Torsional levels of 1-iodopropane

Let φ be the I–C–C–C dihedral angle of 1-iodopropane (SMILES CCCI). In cm⁻¹, on 2π-periodic functions,

H = −(d/dφ)F(d/dφ) + V, F = 1.18 + 0.34 cos φ + 0.29 cos 2φ + 0.12 cos 3φ + 0.05 cos 4φ,
V = 856 + 273 cos φ + 202 cos 2φ + 785 cos 3φ.

V was fitted to MP2/def2-TZVP energies along a relaxed scan (rms error 6 cm⁻¹), and F to the inverse reduced moment of inertia; the rounded numbers define H. Let E₀ < E₁ < … be the levels whose states are even in φ. Bound the ground level E₀ and the spacings above it, and find what they prove about the shape of 1-iodopropane. All claims are about this model, not about experiment.

Bounds, including derived ones, the tabulated min U and any figure marked "at least", are rounded outwards (lower ones down, upper ones up). Percentages come from the printed numbers.

Between 0° and 180°, V peaks at 0° (2116.0) and 121° (1404.5). The well at 65° has V = 83.089 and V″ = 7255.65, so its harmonic quantum is √(2·1.01609·7255.65) = 121.428 and its harmonic ground level 143.803. The well at 180° has V = 0.000 and V″ = 6530.00, so its harmonic quantum is √(2·1.06000·6530.00) = 117.659 and its harmonic ground level 58.830.

For any S(φ), Barta's inequality with exp S gives E₀ ≥ min U, where U = V − (FS′)′ − FS′². A cosine series S makes U a polynomial in cos φ, whose minimum is checked by Sturm's theorem.

S = −9 cos φ gives U ≈ 814.1 + 259.2 cos φ + 237.1 cos 2φ + 783.8 cos 3φ + 1.7 cos 4φ + 1.3 cos 5φ + 1.0 cos 6φ, with the minima 15.8 at 65° and 9.5 at 180°.

S = −15.4 cos φ + 8.82 cos 2φ gives a U with the minima 53.72 at 65° and 53.72 at 180°.

S = −15.78 cos φ + 8.7 cos 2φ − 0.445 cos 3φ gives a U with the minima 57.683 at 65° and 57.681 at 174°.

cosines in S | best min U found | distance to the upper bound 58.016532, relative to the zero-point energy 58.0 | time
1 | 9.5 | 84% | 70 ms
2 | 53.7 | 7.4% | 100 ms
3 | 57.68 | 0.58% | 200 ms
4 | 58.0152 | 0.0023% | 200 ms
6 | 58.016528 | 6.9×10⁻⁶% | 500 ms

Excited levels need another argument. Keep cos mφ for m ≤ M. Within the omitted waves H ≥ 0.93m², and only the first 4 of them couple back, so a finite matrix bounds every level from below. That floor passes E₁ only from m ≈ √(143.8/0.93) = 12.4. The upper ends are Ritz values, and the results after this table use M = 48. Rows that would repeat the one above are left out.

M | E₀ | E₁ | time
8 | [−174, 93] | [−98, 183] | 8 ms
16 | [−9, 59] | [54, 146] | 10 ms
24 | [58.009, 58.021] | [143.756, 143.832] | 20 ms
32 | [58.016530, 58.016534] | [143.817189, 143.817254] | 30 ms
40 | [58.016531, 58.016532] | [143.817229, 143.817230] | 40 ms

In this table Barta's bound with 4 cosines is passed at M = 32. The lowest harmonic level, 58.830, is too high by at least 0.81.

With E₁ in [143.817229, 143.817230], the spacing E₁ − E₀ is 85.800 to 85.801. The same truncation works in the other sector, where the bounds are subtracted before rounding. Among sin mφ, the lowest level is 85.800 to 85.801 above E₀. E₀ is about 1346.5 below the lowest peak, at 121°.

Which levels belong to the well at 65°? A Ritz vector's residual, over the certified distance to the neighbouring levels, bounds the error in any probability (Davis–Kahan), here by 9×10⁻⁷. The weights from 0° to 121°, with its symmetric images, are:

level | energy | weight
E₀ | [58.016531, 58.016532] | ≤ 0.001
E₁ | [143.817229, 143.817230] | ≥ 0.999

So E₁ is the first of these levels to lie mostly in that range, and it is below the well's rim, 1404.5. That conformer of 1-iodopropane is 85.800 to 85.801 cm⁻¹ above the ground level. Against the well at 180°, the minima alone would say 83.09, and the harmonic levels 84.97.

Gaps and ratios use the printed bounds unless stated. Intermediate decimals and uncertified values are each rounded from full precision, but the harmonic levels and the differences between wells use the printed ones.